Sum-rule bounds on the π polarizability of 4-fluorobenzonitrile

4-Fluorobenzonitrile, C₇H₄FN, is the planar ring C(CN)–CH–CH–C(F)–CH–CH, numbered 1 to 6 in that order, with C7–N8 on C1 and F9 on C4. The ring atoms lie on a circle in the yz plane, with z pointing from its centre to C1 and numbers increasing from +z towards +y, and outside bonds are radial. Its bonds, and their symmetric copies, are C1–C2 = 1.41, C2–C3 = 1.39, C3–C4 = 1.39, C1–C7 = 1.44, C7–N8 = 1.16, C4–F9 = 1.33 and C–H = 1.09 Å. Ĥ is the Coulomb Hamiltonian of 10 π electrons (52 more are frozen) in 9 orbitals: π₁² π₂² π₃² π₄² π₅² of Hartree–Fock (RHF) in cc-pVDZ, and the 4 virtual π combinations closest to the STO-3G space. Its rounded integrals define a finite-basis problem, not the continuum one. Energies are in Eh, with totals counted from E(RHF) = −421.316 Eh. The Fock levels are π₁ −0.720 (84% on F9), π₂ −0.556 (25% on C1), π₃ −0.483 (34% on N8), π₄ −0.380 (26% each on C3 and C5), π₅ −0.358 (29% on C1), π₆ 0.155 (26% on C4), π₇ 0.200 (26% each on C2 and C6), π₈ 0.341 (30% on C7) and π₉ 0.456 (23% on C1). Percentages are uncertified weights of orbitals on atoms and, below, of vectors in excitations i → a of the RHF determinant (only the largest are listed).

ψ is the lowest of 2744 ¹A₁ states (in C₂v). An excited state n, at ω above it, has strength s = |⟨n|Z|ψ⟩|², where Z sums the electrons' coordinates. Bound α_zz = 2Σs/ω, and likewise α_yy, in atomic units, from the sums m_k = Σsωᵏ, which are expectation values in ψ, and a sharp floor under ω. Bounds are rounded outwards. Widths are taken from the printed bounds; other table entries, intermediate steps and diagnostics use unrounded values.

Z takes ψ into 2743 excited ¹A₁ states, as 51% π₅ → π₆, 25% π₄ → π₇ and 5.9% π₃ → π₈. The lowest (57% π₅ → π₆) has ω ≥ Δ = 0.345. Both ψ and Δ come from an untimed diagonalization, and are then verified. The sums are m₀ = 7.99259, m₁ = 3.33220, m₂ = 1.45755 and m₃ = 0.684223. Putting every ω at Δ gives Unsöld's α_zz ≤ 2m₀/Δ = 15.985/0.345 ≈ 46.4. The mean is a₁ = m₁/m₀ = 0.41691, so by convexity α_zz ≥ 15.985/0.41691 ≈ 38.3. With the variance b₁² = m₂/m₀ − a₁² ≈ 0.00855, the worst case is a 2×2 matrix with elements a₁, b₁ and a* that has one level at Δ. That needs a* = 0.345 + 0.00855/(0.41691 − 0.345) ≈ 0.4639, so α_zz ≤ 15.985/(0.41691 − 0.00855/0.4639) ≈ 40.2. From m₃ the true element is a₂ ≈ 0.7037, and 15.985/(0.41691 − 0.00855/0.7037) ≈ 39.49 is a lower bound again. In general the sums through m_2k fix k Lanczos steps, and α_zz = 2m₀/(a₁ − b₁²/(a₂ − b₂²/…)). As the derivatives of 1/ω alternate in sign, this is too low when cut off after a_k (Gauss), and too high when closed by the a* that puts a pole at Δ (Radau):
k | a_k | b_k | a* | α_zz ≥ | ≤ | width/middle
1 | 0.4169 | 0.09245 | 0.4639 | 38.3 | 40.2 | 4.8%
2 | 0.7037 | 0.2557 | 0.6176 | 39.49 | 39.71 | 0.56%
3 | 1.070 | 0.4796 | 0.8536 | 39.605 | 39.649 | 0.11%
4 | 1.398 | 0.6114 | 1.031 | 39.628 | 39.639 | 0.028%

The 4 steps take 36 ms. At k = 2, Gauss puts the rounded strengths 7.355 at 0.390 and 0.637 at 0.731, and Radau 3.739 at 0.345, 4.101 at 0.463 and 0.152 at 0.930. The uncertified spectrum's main lines are 1.69 at 0.345 (57% π₅ → π₆), 1.00 at 0.352 (22% π₅ → π₆) and 4.32 at 0.412 (78% π₄ → π₇). Radau's pole at Δ gives 55% of its bound, and the real level 25% of α_zz. The upper side has 32% of the unrounded slack. The oscillator strengths sum to 2m₁ = 6.66, against 10 active electrons.

Y takes ψ into 2548 excited ¹B₂ states, as 39% π₅ → π₇, 38% π₄ → π₆ and 6.7% π₄ → π₈. The lowest (39% π₄ → π₆) has ω ≥ Δ = 0.233. Here m₀ = 4.337, so α_yy ≤ 8.675/0.233 ≈ 37.3, and then:
k | a_k | b_k | a* | α_yy ≥ | ≤ | width/middle
1 | 0.4356 | 0.08529 | 0.2689 | 19.9 | 21.3 | 6.8%
2 | 0.8247 | 0.2647 | 0.3591 | 20.32 | 20.46 | 0.69%
3 | 1.026 | 0.4204 | 0.4981 | 20.362 | 20.386 | 0.12%

By each table's last row, the difference α_zz − α_yy lies in [19.242, 19.277], and its sign is settled at k = 1. At a frequency ν < 0.345, 2/ω becomes 1/(ω − ν) + 1/(ω + ν). At k = 4, the ν² coefficient of α_zz lies in [259.2, 260.5], and α_zz(ν) in:
ν | k = 1 | k = 2 | k = 4
0.1 | [40.6, 43.2] | [42.18, 42.56] | [42.412, 42.440]
0.21 | [51.3, 59.2] | [55.0, 57.1] | [56.08, 56.39]
0.31 | [85.7, 166.8] | [104, 145] | [116, 132]